Temple and Schur bounds for Fe₄ as a sulfide-bridged chain

Sites 1, 4 are Fe²⁺ (s = 2); sites 2, 3 are Fe³⁺ (s = 5/2). H = Σ J Sᵢ·Sⱼ over 3 bonds (model values, cm⁻¹):
J = 300 on 1–2, 3–4
J = 250 on 2–3
Bound E(S), the lowest energy of total spin S, and find the ground state's spin.

Bounds are rounded outwards (lower ones down, upper ones up), and the squared elements w and the terms of Schur's sum are rounded up. Errors and differences come from the printed numbers.

With S(…) summing spins, H is H₀ = 300 S₃·S₄ + 250 S(1,3,4)·S₂ plus V = 50 S₁·S₂ − 250 S₂·S₄. If S(3,4) and S(1,3,4) have spins a and b, H₀ has Kambe's levels ε = 150 a(a+1) − 125 b(b+1) + 125 S(S+1) − 3306.25. Piece by piece,
  50 S₁·S₂ ≥ −50×2×(5/2 + 1) = −350
  −250 S₂·S₄ ≥ −250×(5/2)×2 = −1250
So V ≥ −350 − 1250 = −1600.

By Weyl, a sector's nth level is at least its nth ε − 1600; ρ is this bound for n = 2. Its first Kambe state has ⟨H⟩ = η ≥ E, where each bond of V adds J × projection factors × the dot product of the groups it joins. V's squared elements w to other states follow from 6j symbols, and only nonzero ones are listed. Temple gives E ≥ η − Σw/(ρ − η) if η < ρ. The Schur complement gives E ≥ L if L < ρ and Σ w/(ε − 1600 − L) ≤ η − L.

S = 0, 5 multiplets: (a, b) = (1/2, 5/2) at ε = −4287.5, (3/2, 5/2) at −3837.5, (5/2, 5/2) at −3087.5, (7/2, 5/2) at −2037.5, …
  η = −4287.5 + 50×(4/5)×(−35/4) − 250×(−4/15)×(−35/4) = −31325/6, between −5220.9 and −5220.8, and ρ = −5437.5.
  To (3/2, 5/2) at −3837.5: w = 250²×98/9 < 680556
  Temple fails, as η ≥ ρ.
  Schur: L = −6162 works, as 680556/724.5 ≤ 939.4 ≤ 941.1. Weyl's −5887.5 is better.

S = 1, 13 multiplets: (a, b) = (3/2, 7/2) at ε = −4462.5, (1/2, 5/2) at −4037.5, (5/2, 7/2) at −3712.5, (3/2, 5/2) at −3587.5, …
  η = −4462.5 + 50×(4/7)×(−45/4) − 250×(2/35)×(−45/4) = −64725/14, between −4623.3 and −4623.2, and ρ = −5637.5.
  To (1/2, 5/2) at −4037.5: w = 250²×20/9 < 138889
  To (5/2, 7/2) at −3712.5: w = 250²×216/49 < 275511
  To (3/2, 5/2) at −3587.5: w = (15×50 + 2×250)²×8/2205 < 5669
  To (5/2, 5/2) at −2837.5: w = 250²×12/245 < 3062
  Temple fails, as η ≥ ρ.
  Schur: L = −5841 works, as 138889/203.5 + 275511/528.5 + 5669/653.5 + 3062/1403.5 ≤ 682.6 + 521.4 + 8.7 + 2.2 = 1214.9 ≤ 1217.7.

S = 2, 18 multiplets: (a, b) = (5/2, 9/2) at ε = −4337.5, (3/2, 7/2) at −3962.5, (1/2, 5/2) at −3537.5, (7/2, 9/2) at −3287.5, …
  η = −4337.5 + 50×(4/9)×(−55/4) − 250×(4/21)×(−55/4), between −3988.3 and −3988.2, and ρ = −5562.5.
  To (3/2, 7/2) at −3962.5: w = 250²×10/3 < 208334
  To (7/2, 9/2) at −3287.5: w = 250²×275/147 < 116922
  To (5/2, 7/2) at −3212.5: w = (35×50 + 12×250)²×5/3969 < 28424
  To (7/2, 7/2) at −2162.5: w = 250²×5/294 < 1063
  Temple fails, as η ≥ ρ.
  Schur: L = −5699 works, as 208334/136.5 + 116922/811.5 + 28424/886.5 + 1063/1936.5 ≤ 1526.3 + 144.1 + 32.1 + 0.6 = 1703.1 ≤ 1710.7.

S = 3, 20 multiplets: (a, b) = (7/2, 11/2) at ε = −3912.5, (5/2, 9/2) at −3587.5, (3/2, 7/2) at −3212.5, (1/2, 5/2) at −2787.5, …
  η = −3912.5 + 50×(4/11)×(−65/4) − 250×(26/99)×(−65/4), between −3141.1 and −3141, and ρ = −5187.5.
  To (5/2, 9/2) at −3587.5: w = 250²×243/77 < 197241
  To (9/2, 11/2) at −2562.5: w = 250²×6500/9801 < 41450
  To (7/2, 9/2) at −2537.5: w = (63×50 + 26×250)²×4/7623 < 48864
  To (9/2, 9/2) at −1187.5: w = 250²×5/1089 < 287
  Temple fails, as η ≥ ρ.
  Schur: L = −5284 works, as 197241/96.5 + 41450/1121.5 + 48864/1146.5 + 287/2496.5 ≤ 2044 + 37 + 42.7 + 0.2 = 2123.9 ≤ 2142.9.

Diagonalization certifies −5678.75 ≤ E(0) ≤ −5678.74. Errors from that upper end, relative to η − E ≈ −5220.8 + 5678.74 = 457.94, with Schur and Ritz keeping the lowest Kambe states exactly:
  Weyl: ≥ −5887.5 (46%)
  1 state: ≥ −6162 (106%), ≤ −5220.8 (100%)
  2 states: ≥ −5763 (18%), ≤ −5637 (9.1%)
  3 states: ≥ −5680.1 (0.30%), ≤ −5677.7 (0.23%)
  4 states: ≥ −5678.75 (<0.01%), ≤ −5678.74 (<0.01%)
Second-order perturbation theory, −5220.8 − 680556/450 ≈ −6733, is too low by 230% of η − E.

For other spins Weyl gives E(4) ≥ −4787.5 from (9/2, 13/2), E(5) ≥ −3537.5 from (9/2, 13/2), E(6) ≥ −2037.5 from (9/2, 13/2), and no less for the rest. That leaves S = 0, 1 and 2 open. With every sector diagonalized, E(0) ≤ −5678.74 and any other spin has E ≥ −5495.2, so 0 is lowest, by at least 183.54 cm⁻¹.